The spectral gap from a supersymmetric partner

(a) On the line let W = (1/4) tanh³x + (1/2) tanh²x + 6 tanh x and H₋ = −d²/dx² + W² − W′. Bound the gap Δ above its ground state.
(b) As in (a), with W = (1/4) tanh³x + (3/2) tanh²x + 6 tanh x.

Bounds are rounded outwards (lower ones down, upper ones up). Percentages come from the rounded numbers as printed.

(a) With Q = d/dx + W, H₋ = Q†Q annihilates the normalizable exp(−∫W). QQ† has the same spectrum without that zero, so Δ is the lowest level of H = QQ† = −d²/dx² + V, with V = W² + W′. Put t = tanh x ∈ (−1, 1), so that t′ = 1 − t² and V = t⁶/16 + t⁵/4 + 5t⁴/2 + 5t³ + 123t²/4 + t + 6, which tends to 529/16 on the left and 729/16 on the right.

The Bakry–Émery bound Δ ≥ inf 2W′ says nothing, as 2W′ = −3t⁴/2 − 2t³ − 21t²/2 + 2t + 12 gets down to 0.

For real w(x), integrating ‖ψ′ + wψ‖² by parts gives H = A†A + U, with A = d/dx + w and U = V + w′ − w². As A†A ≥ 0, Δ ≥ inf U, and a number lies under U if the difference can be written with no negative term.

With w = at, U = t⁶/16 + t⁵/4 + 5t⁴/2 + 5t³ + (−a² − a + 123/4)t² + t + a + 6, and inf U is largest near a = 4.73. For w = 14t/3,
  w′ = 14/3 − 14t²/3 and w² = 196t²/9
  U = t⁶/16 + t⁵/4 + 5t⁴/2 + 5t³ + 155t²/36 + t + 32/3
  U − 127/12 = (1/16)t⁴(t + 2)² + (t + 1/6)²[(9/4)(t + 17/18)² + 109/144] + (17/288)(t − 1/3)² + t²/288 ≥ 0
so Δ ≥ 127/12 > 10.5833.

With w = bt + a, U = t⁶/16 + t⁵/4 + 5t⁴/2 + 5t³ + (−b² − b + 123/4)t² + (1 − 2ab)t − a² + b + 6, and inf U is largest near a = 0.142 and b = 4.86. For w = 24t/5 + 1/10,
  w′ = 24/5 − 24t²/5 and w² = 576t²/25 + 24t/25 + 1/100
  U = t⁶/16 + t⁵/4 + 5t⁴/2 + 5t³ + 291t²/100 + t/25 + 1079/100
  U − 539/50 = (1/16)t⁴(t + 2)² + (1/25)(t + 1/2)² + (9/4)t²(t + 10/9)² + 83t²/900 ≥ 0
so Δ ≥ 539/50 = 10.78.

No orthogonality is needed for an upper bound on the partner. Take ψ = (1 + t/4)φ with φ = e^(−x/2) (sech x)^(21/4), so that ψ′/φ = −25t²/16 − 43t/8 − 1/4. Averaging over the normalized φ², (n + 21/2)⟨tⁿ⁺¹⟩ = n⟨tⁿ⁻¹⟩ − ⟨tⁿ⟩, so ⟨t⟩ = −2/21, ⟨t²⟩ = 2/21, ⟨t³⟩ = −4/175, ⟨t⁴⟩ = 4/175, ⟨t⁵⟩ = −8/1015, ⟨t⁶⟩ = 8/1015, ⟨t⁷⟩ = −16/4785 and ⟨t⁸⟩ = 16/4785. Then
  norm = ⟨t²/16 + t/2 + 1⟩ = 1/168 − 1/21 + 1 = 23/24
  kinetic = ⟨625t⁴/256 + 1075t³/64 + 1899t²/64 + 43t/16 + 1/16⟩ = 25/448 − 43/112 + 633/224 − 43/168 + 1/16 = 3097/1344
  potential = ⟨t⁸/256 + 3t⁷/64 + 11t⁶/32 + 29t⁵/16 + 443t⁴/64 + 327t³/16 + 253t²/8 + 4t + 6⟩ = 1/76560 − 1/6380 + 11/4060 − 1/70 + 443/2800 − 327/700 + 253/84 − 8/21 + 6 = 202439/24360
and Δ ≤ (3097/1344 + 202439/24360)/(23/24) < 11.0762.

So 10.7800 ≤ Δ ≤ 11.0762, a gap of 2.7% of Δ itself. Numerically (uncertified) Δ ≈ 11.07082. On the same scale the lower bounds 10.5833 and 10.7800 miss it by 4.4% and 2.6%, and the upper by 0.049%.

(b) Put t = tanh x ∈ (−1, 1), so that t′ = 1 − t² and V = t⁶/16 + 3t⁵/4 + 9t⁴/2 + 15t³ + 123t²/4 + 3t + 6, which tends to 361/16 on the left and 961/16 on the right.

The Bakry–Émery bound Δ ≥ inf 2W′ says nothing, as 2W′ = −3t⁴/2 − 6t³ − 21t²/2 + 6t + 12 gets down to 0.

With w = at, U = t⁶/16 + 3t⁵/4 + 9t⁴/2 + 15t³ + (−a² − a + 123/4)t² + 3t + a + 6, and inf U is largest near a = 3.62. For w = 7t/2,
  w′ = 7/2 − 7t²/2 and w² = 49t²/4
  U = t⁶/16 + 3t⁵/4 + 9t⁴/2 + 15t³ + 15t² + 3t + 19/2
  U − 46/5 = (t + 1/10)²[(t + 1)[(t + 1)[(1/16)(t + 49/10)² + 1251/800] + 7381/1000] + 37973/32000] + (1/2)(t + 1/2)² + (25897t/800000 + 7511/128000) ≥ 0
so Δ ≥ 46/5 = 9.2.

Take ψ = φ = e^(−x/2) (sech x)^(19/4), so that ψ′/φ = −19t/4 − 1/2. Averaging over the normalized φ², (n + 19/2)⟨tⁿ⁺¹⟩ = n⟨tⁿ⁻¹⟩ − ⟨tⁿ⟩, so ⟨t⟩ = −2/19, ⟨t²⟩ = 2/19, ⟨t³⟩ = −12/437, ⟨t⁴⟩ = 12/437, ⟨t⁵⟩ = −40/3933 and ⟨t⁶⟩ = 40/3933. Then
  kinetic = ⟨361t²/16 + 19t/4 + 1/4⟩ = 19/8 − 1/2 + 1/4 = 17/8
  potential = ⟨t⁶/16 + 3t⁵/4 + 9t⁴/2 + 15t³ + 123t²/4 + 3t + 6⟩ = 5/7866 − 10/1311 + 54/437 − 180/437 + 123/38 − 6/19 + 6 = 1475/171
and Δ ≤ 17/8 + 1475/171 = 14707/1368 < 10.751.

So 9.200 ≤ Δ ≤ 10.751, a gap of 14% of Δ itself. Numerically (uncertified) Δ ≈ 10.7103. On the same scale the lower bound misses it by 14%, and the upper by 0.38%.